Two proposed lower bounds for one electron and charges 1 and 1/4 at R = 3.3

In atomic units and in the continuum, h = −∇²/2 − 1/r₁ − 1/(4r₂), with the centres fixed 3.3 apart. E is its lowest level.
Test these claims.
(a) Each centre binds the electron by at most its own 1s energy, so E ≥ −1/2 − 1/32.
(b) The 1s orbital of the first centre is that atom's exact ground state, so perturbing it to first order gives E ≥ −1/2 − (1/4)·(1 − 4.3·e^(−6.6))/3.3.

Final and intermediate bounds are rounded outwards (lower ones down, upper ones up) unless marked otherwise, with their coefficients and those of P rounded in the safe direction. The gap comes from the printed bounds.

1. A bound that holds. Put ξ = (r₁ + r₂)/3.3, η = (r₂ − r₁)/3.3, x = (1 − η)/2 and ψ = (ξ + c)^σ·e^(βη − pξ)P(x), with σ = 4.125/(2p) − 1. Then hψ/ψ + 2p²/3.3² = (GP/P − f)/(2r₁r₂), where y = 1/(ξ + c),
f = σ[2pc + σ + 1 − 2(p(c² − 1) + cσ)y + (σ − 1)(c² − 1)y²] and GP = x(1 − x)(4(p² − β²)P + 4βP′ − P″) + (1 − 2x)((2β − 2.475)P − P′).
By Barta's inequality, P > 0 and GP ≥ P·max f prove that h is at least −2p²/R², with R the distance between the centres. P comes from the power series, and a polynomial is nonnegative on [0, 1] if its coefficients' running sums are.
At p = 1.78, σ = 4.125/3.56 − 1 ≈ 0.15871, and c = 0.96 gives f ≤ 0.727 − 0.004y + 0.011y² ≤ 0.728 for 0 < y ≤ 1/1.96.
With β = 1.2, P = 1 − 0.81x + 0.55x² − 0.07x³ + 0.15x⁴ has GP − 0.728P = 0.007 + 0.00603x + 0.021234x² + 0.013206x³ + 2.470618x⁴ − 1.336508x⁵ − 1.03704x⁶, with running sums 0.007, 0.01303, 0.034264, 0.04747, 2.518088, 1.18158, 0.14454.
So E ≥ −2·1.78²/3.3² ≥ −0.5819.

2. A trial state. Take e^(−1.7ξ)Y with Y = 1 + 1.5η + 1.5η² + 0.8η³. The volume element is (ξ² − η²)dξ dη. So for charges Z₁ and Z₂ and a decay rate w in ξ, ⟨h⟩ = 2⟨w²(ξ² − 1) + (1 − η²)Y′²/Y² − R(Z₁ + Z₂)ξ − R(Z₁ − Z₂)η⟩/(R²⟨ξ² − η²⟩), with separate averages over ξ and η. The weight e^(−3.4ξ) on ξ > 1 gives ⟨ξ⟩ = 22/17 and ⟨ξ²⟩ = 509/289. Also
Y² = 1 + 3η + 5.25η² + 6.1η³ + 4.65η⁴ + 2.4η⁵ + 0.64η⁶ and (1 − η²)Y′² = 2.25 + 9η + 13.95η² + 5.4η³ − 10.44η⁴ − 14.4η⁵ − 5.76η⁶.
The weight Y² has mean 132/35 on |η| < 1, and gives ⟨η⟩ = 299/440, ⟨η²⟩ = 3337/5940 and ⟨(1 − η²)Y′²/Y²⟩ = 2327/2200. So
⟨h⟩ ≈ 2(1.7²·0.76125 + 1.05773 − 4.125·1.29412 − 2.475·0.679545)/(3.3²(1.76125 − 0.561785)), and ⟨h⟩ ≤ −0.5760.

3. The claims.
(a) comes to −0.5313 (rounded down), and is false: the trial state lies at least 0.0447 below it. Each 1s energy uses the whole kinetic energy, and h has it only once.
(b) comes to −0.5754 (rounded down), and is false: the trial state lies at least 0.0006 below it. E is concave in the second charge, so its tangent is an upper bound.

Result: −0.5819 ≤ E ≤ −0.576. The gap is 1.0% of the trial state's total binding, 0.576.